7 repelling beads joined by 10 springs

Classical beads a to g move in a plane. Each of the springs ab, ad, af, bc, be, cd, cf, cg, de, ef has the energy r²/2, and each of the 21 pairs of beads adds 1/r³, r being their distance. Springs can cross. Enclose the lowest energy E₀.

Bounds are rounded outwards (lower ones down, upper ones up), the best c down, and energies in other dimensions up. Unless stated otherwise, gaps come from the printed bounds.

For any w > 0, 1/r³ ≥ m(w) − wr²/2 with m = (5/2)(w/3)^(3/5), and equality at w = 3/r⁵. Giving each pair a weight w leaves Σ m(w) plus a quadratic form in the positions, with the matrix Ω = L − L(w), where L is the springs' graph Laplacian and L(w) that of the weights. So Ω ⪰ 0 proves E₀ ≥ Σ m(w).

Equal weights. The degrees are 3, 3, 4, 3, 3, 3, 1, and det(λ − L) = λ(λ − 3)³(λ³ − 11λ² + 33λ − 21). Its lowest nonzero root, 0.8674, must cover the eigenvalue 7w of L(w), so w = 0.1239 (rounded down) and E₀ ≥ 7.75.

Paths. There are 10, 9, 2 pairs at graph distances D = 1, 2, 3. Try w = c/D⁵. By Cauchy–Schwarz a pair's r² is at most D times the sum of r² along a shortest path, so it loads each spring there by c/D⁴, shared equally among such paths. The loads, divided by c, are
cg: 1 + 3/16 + 2/81 = 1.2122
bc cd cf: 1 + (7/3)/16 + (2/3)/81 = 1.1541
ab ad af be de ef: 1 + (4/3)/16 + (1/3)/81 = 1.0874
Loads up to 1 keep Ω ⪰ 0, so c ≈ 0.825. The unrounded c gives m ≈ 1.1522, 0.1440, 0.0427 and E₀ ≥ 12.90. Testing Ω directly allows c = 0.8749, for 13.36.

Free weights. E is convex in the Gram matrix of the beads, so its minimum in 6 dimensions is easy to find, and its unrounded distances give the best w, here rounded down.
pairs | D | r | w | m | r in 2D
ab ad af be de ef | 1 | 1.324 | 0.737 | 1.0768 | 1.12–2.05
bc cd cf | 1 | 1.351 | 0.666 | 1.0133 | 1.15–1.47
cg | 1 | 1.313 | 0.767 | 1.1029 | 1.30
ac ce | 2 | 1.670 | 0.231 | 0.5368 | 2.17
ae | 2 | 1.618 | 0.27 | 0.5895 | 1.26
bd bf df | 2 | 1.612 | 0.275 | 0.5960 | 1.11–2.20
bg dg fg | 2 | 2.474 | 0.0323 | 0.1649 | 2.45–2.53
ag eg | 3 | 2.890 | 0.0148 | 0.1032 | 3.44
Ω has the diagonal 0.273, 0.278, 0.773, 0.278, 0.273, 0.278, 0.107, and exact elimination finds only the positive pivots 0.273, 0.02, 0.07, 0.003, 0.002, 0.0009. So E₀ ≥ 14.75. Weights of 14 digits (<0.01 s) give 14.76, and with the best of 150 descents in 2D,
14.76 ≤ E₀ ≤ 17.61.

Relative to the upper bound, the gap is 56% with equal weights, 27% with paths, 24% with the best c and 16% with free weights. The relaxed optimum spans 4 dimensions (numerically), with Σx² = 5.92, 1.31, 1.30, 1.30 along its principal axes. The trial has Σx² = 8.49, 3.20. Of the gap, from unrounded values, 5.6% is the quadratic form Ω, and the tangents lose 94.4%, led by the rows of ab (50.4%), bd (27.0%) and ac (7.4%). The best energies found in 1D (29.26) and in 3D (15.57) obey the same bound.